Ground-state conditions on ⟨X⟩ for the mixed-field Ising antiferromagnet on the square lattice, g = 2, h = 5

Spins 1/2 with Pauli matrices X, Y, Z sit on the infinite square lattice. Its 2D cell has one site (A), and A(1,0) is A shifted by (1,0) cells. Each cell's two bonds are equivalent, with J = 1: A–A(1,0), A–A(0,1).
H = Σ J ZᵢZⱼ − h Σ Xᵢ − g Σ Zᵢ counts each bond once, with g = 2 and h = 5. Bound x, the mean of ⟨X⟩ over the sites, from both sides, for every periodic state that has the least energy per site, e.

Bounds and ranges are rounded outwards (lower ends down, upper ends up). Widths and percentages come from the printed numbers.

Let z be the mean of ⟨ZZ⟩ over the bonds, x that of ⟨X⟩ over the sites and m that of ⟨Z⟩ over the sites. Then e = 2z − 5x − 2m. A ground state is stationary, ⟨[H, O]⟩ = 0 for any local O. It is also stable, ⟨P†[H, P]⟩ ≥ 0, as no local operator P can lower its energy (Bratteli–Kishimoto–Robinson). Both conditions are linear in the state, so they survive averaging over symmetries.

Call A site 0 and its neighbours A(1,0), A(−1,0), A(0,1), A(0,−1) sites 1 to 4. Then
  [H, Z₀]/2i = 5Y₀
  [H, Y₀]/2i = 2X₀ − 5Z₀ − X₀Z₁ − X₀Z₂ − X₀Z₃ − X₀Z₄
For P = aZ₀ + ibY₀, stability reads a²(5x) + 2ab(5) + b²(2m + 5x − 4z) ≥ 0 for all real a and b. In particular a = ±b gives 10x + 2m − 4z + 10 ≥ 0 and 10x + 2m − 4z − 10 ≥ 0.
Stationarity of Y₀Z₁, with equivalent strings merged, is
  −x + 2⟨X₀Z₁⟩ + 5⟨Y₀Y₁⟩ − 5z − ⟨X₀Z₁Z₂⟩ − 2⟨X₀Z₁Z₃⟩ = 0.

Any state bounds e from above. These repeat a unit along the given cell vectors, perhaps with commuting or disjoint gates on top, so that interval arithmetic can evaluate them on the infinite lattice.
optimized unit | repeated by | e ≤
one unentangled spin | (1,0) (0,1) | −5.2207
one spin with 2 commuting gates exp(−iθSᶻSᶻ), one a bond, in local axes | (1,0) (0,1) | −5.3067
one 16-site cluster | (4,0) (1,4) | −5.2883
one 16-site cluster joined by three 4-site gates | (4,0) (0,4) | −5.3105

The matrix ⟨P†Q⟩ over any list of operators is positive semidefinite in every state. A ground state averaged over symmetries keeps its energy, so entries can be equated under translations and 8 point operations, and many vanish or coincide by spin symmetries and time reversal. Optimizing over the remaining entries, or moments, is a semidefinite program, whose dual certificate is verified in interval arithmetic. The list is centred on A, with 1 included, and reach is the sum of an operator's sites' distances from the centre, in bonds. This positivity uses X, Y, Z to reach 2 (39); H's own bond strings to reach 5 (36); other Pauli strings on bonds to reach 1 (32); products of spins two steps apart to reach 2 (126). Stability uses X, Y, Z to reach 3 (75); bond strings to reach 1 (36). The equations come from those short products O of two listed operators whose commutator needs no new moment. Each row minimizes and maximizes x, and also e where no trial energy is assumed.
row | constraints | moments | equations | x | width, of the possible 2 | e | seconds for x
1 | positivity, and e at most the unentangled state's | 619 | 0 | 0.888 to 0.992 | 5.2% | ≥ −5.3127 | 2
2 | positivity, and e at most the best trial state's | 619 | 0 | 0.950 to 0.966 | 0.80% | ≥ −5.3127 | 2
3 | positivity and stationarity, with no trial state | 619 | 30 | −0.735 to 0.960 | 85% | −5.3127 to 5.9741 | 2
4 | row 3, and stability for P on one site | 619 | 30 | 0.927 to 0.960 | 1.7% | −5.3127 to −5.2217 | 2
5 | row 3, and stability for sums of one-site operators | 758 | 54 | 0.956 to 0.960 | 0.20% | −5.3124 to −5.3066 | 2
6 | row 5, with bond strings in those sums | 1187 | 139 | 0.958 to 0.960 | 0.10% | −5.3123 to −5.3116 | 5
7 | row 6 without stationarity | 1187 | 0 | 0.957 to 0.960 | 0.15% | −5.3125 to −5.3115 | 6
8 | row 6, and e at most the best trial state's | 1187 | 139 | 0.958 to 0.960 | 0.10% | ≥ −5.3123 | 4
9 | row 8 with longer lists | 2020 | 251 | 0.958 to 0.960 | 0.10% | ≥ −5.3122 | 20

Row 9 takes three-spin products to reach 2 (162) for positivity and X, Y, Z to reach 4 (123) for stability. The trial energy alone (row 2) leaves a window of 0.016, stability and stationarity alone (row 6) leave 0.002, and together (row 8) they leave 0.002. With no wavefunction at all, the conditions prove e ≤ −5.3116, which beats every trial state here.

The rows' certificates aren't printed. Row 9 gives the best lower bound on e, and row 6 the best upper one. So −5.3122 ≤ e ≤ −5.3116. Diagonalizing 16 sites with periods (4,0) (0,4) gives an uncertified −5.3133, which the lower bound rules out for the infinite lattice.
The result is 0.958 ≤ x ≤ 0.960, from row 6. The unentangled state has 0.976, which is ruled out, and the best trial state has 0.960. Row 8 also bounds other symmetry-averaged means:
mean | proved range
z | −0.054 to −0.051
m | 0.206 to 0.208
ZZ on A–A(1,1) (2 steps apart) | 0.068 to 0.073
ZZ on A–A(2,0) (2 steps apart) | 0.055 to 0.062
ZZ on A–A(2,1) (3 steps apart) | 0.029 to 0.041
ZZ on A–A(3,0) (3 steps apart) | 0.029 to 0.050

At other fields, row 6 needs no trial state to give:
h | x | e | width of e's range, relative to its lower end
2 | 0.619 to 0.853 | −2.6518 to −2.5139 | 5.2%
3 | 0.874 to 0.915 | −3.4403 to −3.4242 | 0.47%
4 | 0.939 to 0.944 | −4.3617 to −4.3592 | 0.057%
6 | 0.968 to 0.969 | −6.2761 to −6.2757 | 0.0064%
7 | 0.974 to 0.975 | −7.2478 to −7.2476 | 0.0028%
9 | 0.982 to 0.983 | −9.2062 to −9.2060 | 0.0022%